20 strictly correlated electrons in a dome-shaped cloud

In continuous three-dimensional space, 20 electrons have a density ρ ∝ (1 − r²/4)² for r < 2. Pairs at distance d repel with w = 1/d. V is the least mean repulsion of any plan, a joint distribution of the 20 positions with density ρ.

Bounds on V are rounded outwards (lower ones down, upper ones up), and percentages come from the printed numbers unless stated otherwise.

A first bound uses only ∫r²ρ = 20·(4/3) = 80/3. As Σ_{i<j} d² = 20Σ|r_i|² − |Σr_i|², the mean d² of the 190 pairs is at most (2/19)·(80/3) ≈ 2.81, and since w is falling and convex in d², V is at least 190 times w at that d²: V ≥ 113.

Upper bounds. The mean number N(r) within r is 1, 2, … at r = 0.460, 0.588, 0.682, 0.759, 0.827, 0.890, 0.948, 1.00, 1.06, 1.11, 1.16, 1.21, 1.26, 1.32, 1.37, 1.43, 1.50, 1.58, 1.68. Cut ρ into 2000 thin shells of equal weight, deal them into 100 equally likely configurations, optimize each one's angles and rotate it at random. Placing electrons at N(r) = t, 1 + t, 2 + t, … for 0 < t < 1 gives V ≤ 134.549, the zigzag t, 2 − t, 2 + t, 4 − t, 4 + t, … gives 134.478, and annealing the deal gives 134.451 (11 s).

Lower bounds. Suppose w ≥ g = u(r) + u(r′) + Σ_{l≤L} K_l(r, r′) P_l(cos θ) at all radii and mutual angles θ, where each kernel K_l is positive semidefinite. Summed over all pairs and self-pairs, its term is a sum of squared multipole moments, which average at least those of ρ (zero for l > 0). So V ≥ 19∫ρu + ½∬ρρK₀ − ½Σ∫ρK_l(r, r). A semidefinite program finds g in 20 radial splines, and interval arithmetic checks it everywhere, lowering it slightly where needed. Gaps to the best plan are relative to its repulsion:
L | unknowns | V ≥ | gap | time | g at r = r′ = 1.1
0 | 210 | 92.591 | 31% | 4 s | 0.455
1 | 420 | 122.942 | 8.6% | 8 s | 0.642 + 0.296 cos θ
2 | 630 | 129.887 | 3.4% | 9 s | 0.702 + 0.384 cos θ + 0.137 P₂
3 | 840 | 133.225 | 0.91% | 11 s | 0.745 + 0.468 cos θ + 0.236 P₂ + 0.095 P₃
4 | 1050 | 134.099 | 0.26% | 11 s | 0.765 + 0.506 cos θ + 0.290 P₂ + 0.138 P₃ + 0.044 P₄
6 | 1470 | 134.325 | 0.094% | 14 s | 0.778 + 0.534 cos θ + 0.328 P₂ + 0.174 P₃ + 0.074 P₄ + 0.020 P₅
8 | 1890 | 134.329 | 0.091% | 20 s | 0.778 + 0.534 cos θ + 0.329 P₂ + 0.175 P₃ + 0.074 P₄ + 0.020 P₅
Terms of g under 0.0005 in size are left out.

So 134.329 ≤ V ≤ 134.451. What follows is uncertified. In the best plan, multipole fluctuations account for 4% of the unrounded gap (l = 2), 5% (l = 3), 7% (l = 4) and 3% (l = 5). The rest is any other l, w − g on the plan's pairs, and discretization.

The bound's derivative approximates the Kantorovich potential v = δV/δρ; a trap −v would balance the repulsion. The last three columns are averages over the best plan, for an electron at r and for the count within r:
r | N(r) | ρ | v − v(1.8) | r² × outward force | distance to nearest neighbour | count's variance
0.27 | 0.21 | 2.5 | 8.72 | 0.20 | 0.79 | 0.2
0.39 | 0.62 | 2.4 | 8.33 | 0.57 | 0.83 | 0.2
0.65 | 2.64 | 2.1 | 7.10 | 2.40 | 0.80 | 0.6
0.81 | 4.74 | 1.8 | 6.13 | 4.27 | 0.86 | 0.5
0.94 | 6.87 | 1.6 | 5.26 | 6.03 | 0.84 | 0.5
1.1 | 9.84 | 1.3 | 4.16 | 8.36 | 0.86 | 0.5
1.2 | 11.78 | 1.1 | 3.48 | 9.71 | 0.93 | 0.2
1.3 | 13.68 | 0.87 | 2.82 | 10.99 | 0.97 | 0.5
1.4 | 15.45 | 0.68 | 2.18 | 12.12 | 0.99 | 0.7
1.5 | 17.00 | 0.50 | 1.58 | 13.06 | 1.0 | 1.3
1.7 | 19.17 | 0.20 | 0.490 | 14.64 | 1.2 | 0.4
1.8 | 19.72 | 0.094 | 0 | 15.23 | 1.2 | 0.2

How closely the rounded series for g follow w at r = r′ = 1.1:
θ | w | L = 1 | L = 2 | L = 4 | L = 8
15° | 3.482 | 0.928 | 1.196 | 1.656 | 1.792
30° | 1.756 | 0.898 | 1.120 | 1.430 | 1.500
45° | 1.188 | 0.851 | 1.008 | 1.153 | 1.169
60° | 0.909 | 0.790 | 0.877 | 0.909 | 0.908
75° | 0.747 | 0.719 | 0.747 | 0.739 | 0.742
90° | 0.643 | 0.642 | 0.634 | 0.637 | 0.641
105° | 0.573 | 0.565 | 0.548 | 0.572 | 0.572
120° | 0.525 | 0.494 | 0.493 | 0.523 | 0.523
150° | 0.471 | 0.386 | 0.455 | 0.464 | 0.471
180° | 0.455 | 0.346 | 0.455 | 0.455 | 0.452

Each program's dual is a relaxed pair distribution. In any plan 20 + 2⟨Σ_{i<j} P_l(cos θ)⟩ is a mean square, but these distributions need to keep it nonnegative only for l ≤ L:
l | L = 1 | L = 2 | L = 4 | L = 8 | plan
1 | 0.3 | 0.02 | 0.1 | 0.1 | 0.1
2 | −166 | 1.4 | 0.2 | 0.2 | 0.2
3 | 49 | −166 | 4 | 3 | 4
4 | 153 | 151 | 3 | 5 | 3
5 | −14 | 13 | −60 | 1.6 | 1.0
6 | −84 | 123 | 122 | 14 | 17